Casimir inequalities for a spin-1 Heisenberg strip with three sites, one triangle and one hexagon per cell

Each cell n ∈ ℤ has spins aₙ, bₙ and cₙ of length 1 (ħ = 1), and

H = Σₙ [aₙ·bₙ + aₙ·aₙ₊₁ + aₙ·bₙ₊₁ + bₙ·cₙ₊₁ + cₙ·aₙ₊₂].

Bound the ground-state energy per cell, e, in exact rationals by adding angular momenta.

Bounds are rounded outwards (lower ones down, upper ones up), but a fraction's decimal after ≈ is rounded to the nearest. The gap and percentages come from the printed bounds.

Averaged over n, let x = ⟨aₙ·bₙ⟩, y = ⟨aₙ·aₙ₊₁⟩, z = ⟨aₙ·bₙ₊₁⟩, u = ⟨bₙ·cₙ₊₁⟩ and v = ⟨cₙ·aₙ₊₂⟩, so that e = x + y + z + u + v. A block here is two groups of spins, with one coupling inside each and one between them. The pairs in a group of total length A add up to [A(A + 1) − Σs(s + 1)]/2, and groups of lengths A ≥ B have a scalar product in [−B(A + 1), AB]. A block's lowest level is a linear inequality on the means, and a linear program combines these.

Single bonds give x ≥ −2, y ≥ −2, z ≥ −2, u ≥ −2 and v ≥ −2, so e ≥ −2 − 2 − 2 − 2 − 2 = −10.

Blocks of three spins:
- (a₁ + a₂ + b₂)² ≥ 0 puts its three pairs' sum at or above (0 − 3×2)/2, so x + y + z ≥ −3 (the last optimum had −6).
- c₂·(b₁ + a₄) ≥ −1×(2 + 1), so u + v ≥ −3 (was −4).
Then e = (x + y + z) + (u + v) ≥ −3 − 3 = −6. An optimal point is x = −1, y = −1, z = −1, u = −1, v = −2. Such blocks of four, five or six gain nothing in x, y, z, u and v alone.

Bring in the uncoupled p = ⟨cₙ·aₙ₊₁⟩, q = ⟨aₙ·cₙ₊₁⟩, r = ⟨cₙ·bₙ₊₂⟩ and t = ⟨aₙ·cₙ₊₂⟩, which must cancel in the end:
- With a₁ + a₂ + c₃ of length 0, 1, 2 or 3, 2 b₂·(a₁ + a₂ + c₃) + a₁·a₂ + a₁·c₃ + a₂·c₃ is at least 0 − 3 = −3, −4 − 2 = −6, −6 + 0 = −6 or −8 + 3 = −5, so 2x + y + 2z + 2u + q + t ≥ −6.
- With c₁ + a₂ + b₃ of length 0, 1, 2 or 3, 2 a₃·(c₁ + a₂ + b₃) + c₁·a₂ + c₁·b₃ + a₂·b₃ is at least 0 − 3 = −3, −4 − 2 = −6, −6 + 0 = −6 or −8 + 3 = −5, so 2x + 2y + z + 2v + p + r ≥ −6.
- With a₁ + a₂ of length 0, 1 or 2, −c₃·(a₁ + a₂) + a₁·a₂ is at least 0 − 2 = −2, −1 − 1 = −2 or −2 + 1 = −1, so y − q − t ≥ −2.
- With a₂ + b₃ of length 0, 1 or 2, −c₁·(a₂ + b₃) + a₂·b₃ is at least 0 − 2 = −2, −1 − 1 = −2 or −2 + 1 = −1, so z − p − r ≥ −2.
Then e = (1/4)(2x + y + 2z + 2u + q + t) + (1/4)(2x + 2y + z + 2v + p + r) + (1/4)(y − q − t) + (1/4)(z − p − r) + (1/2)(u + v) ≥ −3/2 − 3/2 − 1/2 − 1/2 − 3/2 = −11/2 = −5.5. An optimal point is x = 0, y = −1, z = −3/2, u = −3/2, v = −3/2, p = 1, q = 0, r = −1/2, t = 1.

All two-group blocks of up to six among nine consecutive spins (ordered a₁, b₁, c₁, a₂, …), with 24 unknowns, give e ≥ −854/163 ≈ −5.2393 from 9 inequalities, a separate certificate that is not printed. The uncoupled p, q, r and t were picked with hindsight, by trying subsets of the means in this program's certificate.

From above, take products of blocks in which two groups at full length are coupled to their least total spin. The projection theorem gives the moments, and a bond between blocks has their product. Periods of 1, 2 and 3 cells were searched.
- Single spins, repeated every two cells: point a₁, b₂, c₂ up and b₁, c₁, a₂ down. Then x = −1, y = −1, z = 1, u = −1 and v = −1, so e ≤ −3.
- Pairs: nothing lower was found.
- Up to five spins, repeated every two cells: couple a₁ + c₂ (spin 2) with b₁ to total spin 1, pointing up, so that, for example, ⟨a₁·b₁⟩ = −3/2, ⟨aᶻ₁⟩ = 3/4 and ⟨bᶻ₁⟩ = −1/2; likewise a₂ + c₃ with b₂, pointing down. Then x = −3/2, y = −9/16, z = 3/8, u = −3/2 and v = −9/16, so e ≤ −15/4 = −3.75.

Numerically, locally translation-invariant density matrices on 7 spins certify e ≥ −6.00001 (0.5 s for the best cluster tried), and a matrix-product state of bond dimension 32 certifies e ≤ −4.355 (3 s). The gap between the rational bounds −854/163 (from all two-group blocks) and −15/4 is 1.49, about 34% of |e| ≈ 4.355.

The matrix-product state has x = −1.1901, y = −0.7423, z = 0.2291, u = −1.5053, v = −1.1464, p = 0.4735, q = 0.7192, r = 0.5696 and t = −0.2177 (uncertified). Its excess over −11/2, which includes its own error, is the sum of each inequality's slack times its multiplier:

inequality | slack | multiplier | product
2x + y + 2z + 2u + q + t ≥ −6 | 0.8266 | 1/4 | 0.2067
2x + 2y + z + 2v + p + r ≥ −6 | 1.1146 | 1/4 | 0.2787
y − q − t ≥ −2 | 0.7562 | 1/4 | 0.1891
z − p − r ≥ −2 | 1.1860 | 1/4 | 0.2965
u + v ≥ −3 | 0.3483 | 1/2 | 0.1742

These products, from the rounded means, add up to 1.1452.

With coupling J on the v bonds, e = x + y + z + u + Jv. Leaving out the uncoupled pairs, the inequalities above give:

J | optimal x, y, z, u, v | e ≥
0 to 1 | −1, −1, −1, −2, −1 | −5 − J
1 to 4 | −1, −1, −1, −1, −2 | −4 − 2J